Bounds on the magnetization curve of the spin-1/2 Heisenberg antiferromagnet on a bond-depleted square lattice, J = (1, 1, 1)

Spins 1/2 sit on an infinite square lattice with 1/4 of its bonds removed. Its 2D cell has eight sites (A1, A2, B1, B2, C1, C2, D1, D2), and D2(−1,0) is D2 shifted by (−1,0) cells. Each cell's twelve bonds form three symmetry classes:
class 1, J₁ = 1: A1–C1, A1–C2, A2–C1, A2–C2 (making squares)
class 2, J₂ = 1: B1–D1, B1–D2, B2–D1, B2–D2(−1,0) (making chains)
class 3, J₃ = 1: A1–B1, A1–B2, A2–B1(−1,−1), A2–B2(0,−1) (making chains)
H = Σ J Sᵢ·Sⱼ − h Σ Sᶻᵢ counts each bond once, with ħ = 1. Bound the ground-state energy per site e at every h ≥ 0, and the field h* at which all spins become polarized.

Decimal bounds and ranges are rounded outwards (lower ends down, upper ends up). Gaps come from the rounded bounds.

Let c₁, c₂, c₃ be the mean of ⟨S·S⟩ over each class, and m that of ⟨Sᶻ⟩, which by site letter is m = (1/4)m(A) + (1/4)m(B) + (1/4)m(C) + (1/4)m(D). Then e = (1/2)c₁ + (1/2)c₂ + (1/2)c₃ − hm. A piece with total spin T has Tᶻ ≤ T, so any rising line under its levels, plotted against T, is an operator inequality in Tᶻ. Averaged over the piece's symmetry copies, it holds for these means in any state. S₁, S₂, … are a piece's spins as listed, and a sum of spins shares its letter with its quantum number.

The bond A1–C1 has levels −3/4, 1/4 at T = 0, 1, so c₁ ≥ max[−3/4, m(A) + m(C) − 3/4].
The bond B1–D1 likewise gives c₂ ≥ max[−3/4, m(B) + m(D) − 3/4].
The bond A1–B1 likewise gives c₃ ≥ max[−3/4, m(A) + m(B) − 3/4].
(a) On the four-arm star {A1, B1, B2, C1, C2}, K = S₂+S₃+S₄+S₅ and T = S₁+K give S₁·K = (1/2)T(T+1) − (1/2)K(K+1) − 3/8. Its lowest level for each T is −1, −3/2, 1 at T = 1/2, 3/2, 5/2, and Tᶻ averages to m(A) + 2m(B) + 2m(C). So
  2c₁ + 2c₃ ≥ max[−3/2, (5/2)m(A) + 5m(B) + 5m(C) − 21/4].
(b) On the two-arm star {B1, D1, D2}, K = S₂+S₃ and T = S₁+K give S₁·K = (1/2)T(T+1) − (1/2)K(K+1) − 3/8. Its lowest level for each T is −1, 1/2 at T = 1/2, 3/2, and Tᶻ averages to m(B) + 2m(D). So
  2c₂ ≥ max[−1, (3/2)m(B) + 3m(D) − 7/4].
(c) On the square {A1, D1, B1, B2} (opposite corners first), K = S₁+S₂, L = S₃+S₄ and T = K+L give K·L = (1/2)T(T+1) − (1/2)L(L+1) − (1/2)K(K+1). Its lowest level for each T is −2, −1, 1 at T = 0, 1, 2, and Tᶻ averages to m(A) + 2m(B) + m(D). So
  2c₂ + 2c₃ ≥ max[−2, m(A) + 2m(B) + m(D) − 2, 2m(A) + 4m(B) + 2m(D) − 3].
(d) The two-arm star {A1, C1, C2} has the levels of (b), and Tᶻ averages to m(A) + 2m(C). So
  2c₁ ≥ max[−1, (3/2)m(A) + 3m(C) − 7/4].

Minimizing e under these, with c₁ ≤ 1/4, c₂ ≤ 1/4, c₃ ≤ 1/4, |m(A)| ≤ 1/2, |m(B)| ≤ 1/2, |m(C)| ≤ 1/2 and |m(D)| ≤ 1/2, gives a broken line:
h | optimal c₁, c₂, c₃ | optimal m(A), m(B), m(C), m(D) | e ≥
0 to 18/11 | −1/4, −1/2, −1/2 | 1/6, −5/18, 1/3, 7/18 | −5/8 − (11/72)h
18/11 to 24/13 | −3/20, −2/5, −3/5 | 7/30, −11/30, 11/30, 1/2 | −23/40 − (11/60)h
24/13 to 18/7 | −5/22, −1/11, −23/44 | 2/11, 1/22, 15/44, 1/2 | −37/88 − (47/176)h
18/7 to 7/2 | −2/13, 1/52, −31/52 | −1/26, 5/26, 1/2, 1/2 | −19/52 − (15/52)h
above 7/2 | 1/4, 1/4, 1/4 | 1/2, 1/2, 1/2, 1/2 | 3/8 − (1/2)h
As e is concave in h, and its slope is at least −1/2, only the corners need proof, each by a positive combination of the inequalities:
  h = 0: e = (1/2)(c₁ + c₃) + (1/2)c₂ ≥ −3/8 − 1/4 = −5/8
  h = 18/11: e = (3/22)(c₁ − m(A) − m(C)) + (2/11)(c₁ + c₃) + (1/22)(4c₂ − 3m(B) − 6m(D)) + (1/22)(c₂ + c₃) + (3/22)(2c₂ + 2c₃ − m(A) − 2m(B) − m(D)) + (1/22)(4c₁ − 3m(A) − 6m(C)) ≥ −9/88 − 3/22 − 7/44 − 1/22 − 3/11 − 7/44 = −7/8
  h = 24/13: e = (3/52)(−m(D)) + (3/26)(c₁ − m(A) − m(C)) + (2/13)(c₁ + c₃) + (1/26)(4c₂ − 3m(B) − 6m(D)) + (9/52)(2c₂ + 2c₃ − m(A) − 2m(B) − m(D)) + (3/52)(4c₁ − 3m(A) − 6m(C)) ≥ −3/104 − 9/104 − 3/26 − 7/52 − 9/26 − 21/104 = −95/104
  h = 18/7: e = (3/28)(−m(D)) + (3/14)(c₃ − m(A) − m(B)) + (1/14)(c₁ + c₃) + (1/14)(4c₂ − 3m(B) − 6m(D)) + (3/28)(2c₂ + 2c₃ − m(A) − 2m(B) − m(D)) + (3/28)(4c₁ − 3m(A) − 6m(C)) ≥ −3/56 − 9/56 − 3/56 − 1/4 − 3/14 − 3/8 = −31/28
  h = 7/2: e = (1/8)(−m(C)) + (1/8)(−m(D)) + (1/2)(c₃ − m(A) − m(B)) + (1/8)(4c₂ − 3m(B) − 6m(D)) + (1/8)(4c₁ − 3m(A) − 6m(C)) ≥ −1/16 − 1/16 − 3/8 − 7/16 − 7/16 = −11/8

Trial states give upper bounds. In the cone state the spins have azimuth 0° at A1, 0° at A2, 180° at B1, 180° at B2, 180° at C1, 180° at C2, 0° at D1, 0° at D2 in every cell, and one polar angle θ. So e ≤ −(3/8) sin²θ + (3/8) cos²θ − (1/2)h cos θ, which is least at cos θ = (1/3)h, up to 1.
State 1 has A1, A2, D1 and D2 down and the rest up: c₁ = −1/4, c₂ = −1/4, c₃ = −1/4 and m = 0, so e ≤ −3/8.
State 2 has all spins up: c₁ = 1/4, c₂ = 1/4, c₃ = 1/4 and m = 1/2, so e ≤ 3/8 − (1/2)h.

The pieces are added one at a time below. Gaps are relative to 0.375, the size of the trial energy at h = 0. The last column is what the inequalities allow once e is at most the trial energy, before that is rounded.
h | e ≥ from bonds | with (a) | with (b) | with (c) | with (d) | e ≤ | gap | m over its saturated value
0 | −1.125 | −0.750 | −0.625 | −0.625 | −0.625 | −0.375 (state 1) | 67% | ≤ 0.57
0.5 | −1.125 | −0.844 | −0.735 | −0.709 | −0.702 | −0.395 (cone) | 82% | ≤ 0.66
1 | −1.125 | −0.938 | −0.844 | −0.792 | −0.778 | −0.458 (cone) | 85% | ≤ 0.74
1.5 | −1.125 | −1.032 | −0.954 | −0.875 | −0.855 | −0.562 (cone) | 78% | ≤ 0.82
2 | −1.125 | −1.125 | −1.063 | −0.985 | −0.955 | −0.708 (cone) | 66% | 0.08 to 0.89
2.5 | −1.250 | −1.250 | −1.172 | −1.133 | −1.089 | −0.895 (cone) | 52% | 0.21 to 0.96
3 | −1.375 | −1.375 | −1.282 | −1.282 | −1.231 | −1.125 (state 2) | 28% | 0.36 to 1.00

Above h = 7/2 the lower bound equals the polarized state's energy, so h* ≤ 7/2. The cone is lower than that state up to h = 3. Small tilts εu, with u = 5, 5, −5, −5, −2, −2, 2, 2 on A1, A2, B1, B2, C1, C2, D1, D2, do better. As Σ(uᵢ − uⱼ)² is 196, 196 and 400 by class, they change a cell's energy by ε²/2 times hΣSᵢuᵢ² − ΣJSᵢSⱼ(uᵢ − uⱼ)² = 58h − 198, which is negative for h < 99/29. So 3.413 ≤ h* ≤ 3.500.